Weighted Anderson clusters for the spin-1 Heisenberg chain with three-site exchange

Each site n ∈ ℤ has a spin Sₙ of length 1 (ħ = 1), and

H = Σₙ [Sₙ·Sₙ₊₁ + 0.1 {Sₙ·Sₙ₊₁, Sₙ₊₁·Sₙ₊₂}],

where braces are an anticommutator. Bound the ground-state energy per site, e, by sharing each coupling among its copies in a finite cluster, equally and then optimally.

Gaps come from the printed, rounded bounds.

If the translates of K add up to H, then e is at least K's lowest level. All bounds are verified and rounded outwards. On S₁S₂S₃, equal shares give

K = (1/2) (S₁·S₂ + S₂·S₃) + (1/10) {S₁·S₂, S₂·S₃}.

For total spin 1, with S₁ + S₂ of length 0, 1 or 2, the matrix is [[−1, 2√3/15, 0], [2√3/15, −13/20, √15/12], [0, √15/12, −11/20]]. The sectors of K begin at −0.8 for total spin 0 (1 multiplet), −(7 + √21)/10 ≈ −1.1583 for 1 (3), −0.6 for 2 (2) and 1.2 for 3 (1). So e ≥ −1.159.

On S₁…S₅, equal shares give

K = (1/4) (S₁·S₂ + S₂·S₃ + S₃·S₄ + S₄·S₅) + (1/30) ({S₁·S₂, S₂·S₃} + {S₂·S₃, S₃·S₄} + {S₃·S₄, S₄·S₅}).

The lowest sectors of K begin at −0.990 for total spin 0 (6 multiplets), −1.1774 for 1 (15), −0.917 for 2 (15) and −0.574 for 3 (10). So e ≥ −1.178.

The lowest multiplet has ⟨S₁·S₂⟩ = −1.76, ⟨S₂·S₃⟩ = −1.00, ⟨S₃·S₄⟩ = −1.00 and ⟨S₄·S₅⟩ = −1.76; ⟨{S₁·S₂, S₂·S₃}⟩ = 2.52, ⟨{S₂·S₃, S₃·S₄}⟩ = 1.02 and ⟨{S₃·S₄, S₄·S₅}⟩ = 2.52. To first order, moving part of a positive coupling to a copy with a higher mean raises the level. Optimizing and rounding gives

K = 0.2 S₁·S₂ + 0.3 S₂·S₃ + 0.3 S₃·S₄ + 0.2 S₄·S₅ + 0.05 {S₁·S₂, S₂·S₃} + 0.05 {S₃·S₄, S₄·S₅}.

The lowest sectors of K begin at −1.037 for total spin 0, −1.119 for 1, −0.989 for 2 and −0.814 for 3. So e ≥ −1.119.

Matrix-product states of bond dimension χ give e ≤ −1.028 (χ = 2), −1.077 (χ = 4), −1.085 (χ = 8), −1.086 (χ = 16) and −1.087 (χ = 32 to 48). The table has each cluster's lower bound with equal shares, that level's total spin, and the bound with optimized shares. A gap is the distance to −1.087 as a fraction of |e| ≈ 1.087.

cluster | states | equal shares | total spin | gap | optimized | gap | time
S₁S₂S₃ | 27 | −1.159 | 1 | 6.6% | −1.159 | 6.6% | 0.01 s
S₁…S₄ | 81 | −1.336 | 0 | 23% | −1.159 | 6.6% | 0.02 s
S₁…S₅ | 243 | −1.178 | 1 | 8.4% | −1.119 | 2.9% | 0.07 s
S₁…S₆ | 729 | −1.222 | 0 | 12% | −1.119 | 2.9% | 0.3 s
S₁…S₇ | 2187 | −1.158 | 1 | 6.5% | −1.105 | 1.7% | 0.5 s
S₁…S₈ | 6561 | −1.179 | 0 | 8.5% | −1.105 | 1.7% | 2 s
S₁…S₉ | 19683 | −1.144 | 1 | 5.2% | −1.099 | 1.1% | 5 s

So −1.099 ≤ e ≤ −1.087. The lower bound comes from the row S₁…S₉, whose shares are listed below. Optimized, S₁…S₅ already beats the −1.144 of nine spins with equal shares. On S₁…S₇ optimizing gains 0.053. With the rest kept equal, reweighting Sₙ·Sₙ₊₁ alone recovers 99.7% of the unrounded gain; {Sₙ·Sₙ₊₁, Sₙ₊₁·Sₙ₊₂} alone, 86% (separate gains need not add up).

On S₁…S₉, the rounded shares below, listed from left to right, prove e ≥ −1.099. At the optimum, some state of the lowest level gives all copies of a term one mean. The means are uncertified.

term | copies' means at equal shares | new shares | common mean at the optimum | trial state
Sₙ·Sₙ₊₁ | −1.85, −0.81, −1.54, −1.21, −1.21, −1.54, −0.81, −1.85 | 0.04, 0.1, 0.16, 0.2, 0.2, 0.16, 0.1, 0.04 | −1.356 | −1.347
{Sₙ·Sₙ₊₁, Sₙ₊₁·Sₙ₊₂} | 2.18, 1.64, 2.57, 1.85, 2.57, 1.64, 2.18 | 0.01, 0.01, 0.02, 0.02, 0.02, 0.01, 0.01 | 2.581 | 2.593

Periodic rings have the uncertified energies per site −1.1044 for 8 sites (below [−1.099, −1.087]), −1.0559 for 9 (above) and −1.0980 for 10 (inside).

With coupling J on {Sₙ·Sₙ₊₁, Sₙ₊₁·Sₙ₊₂}, the cluster S₁…S₅ has these rounded best shares. The upper bounds use χ ≤ 16.

J | equal-share bound | shares of Sₙ·Sₙ₊₁ | {Sₙ·Sₙ₊₁, Sₙ₊₁·Sₙ₊₂} | e ≥ | e ≤
0.05 | −1.303 | 0.18, 0.32, 0.32, 0.18 | 0.02, 0.01, 0.02 | −1.270 | −1.235
0.15 | −1.108 | 1/6, 1/3, 1/3, 1/6 | 0.05, 0.05, 0.05 | −1.016 | −1.004
0.2 | −1.091 | 0.236, 0.264, 0.264, 0.236 | 0.098, 0.004, 0.098 | −1.037 | −1.015
0.3 | −1.285 | 0.2, 0.3, 0.3, 0.2 | 0.14, 0.02, 0.14 | −1.229 | −1.168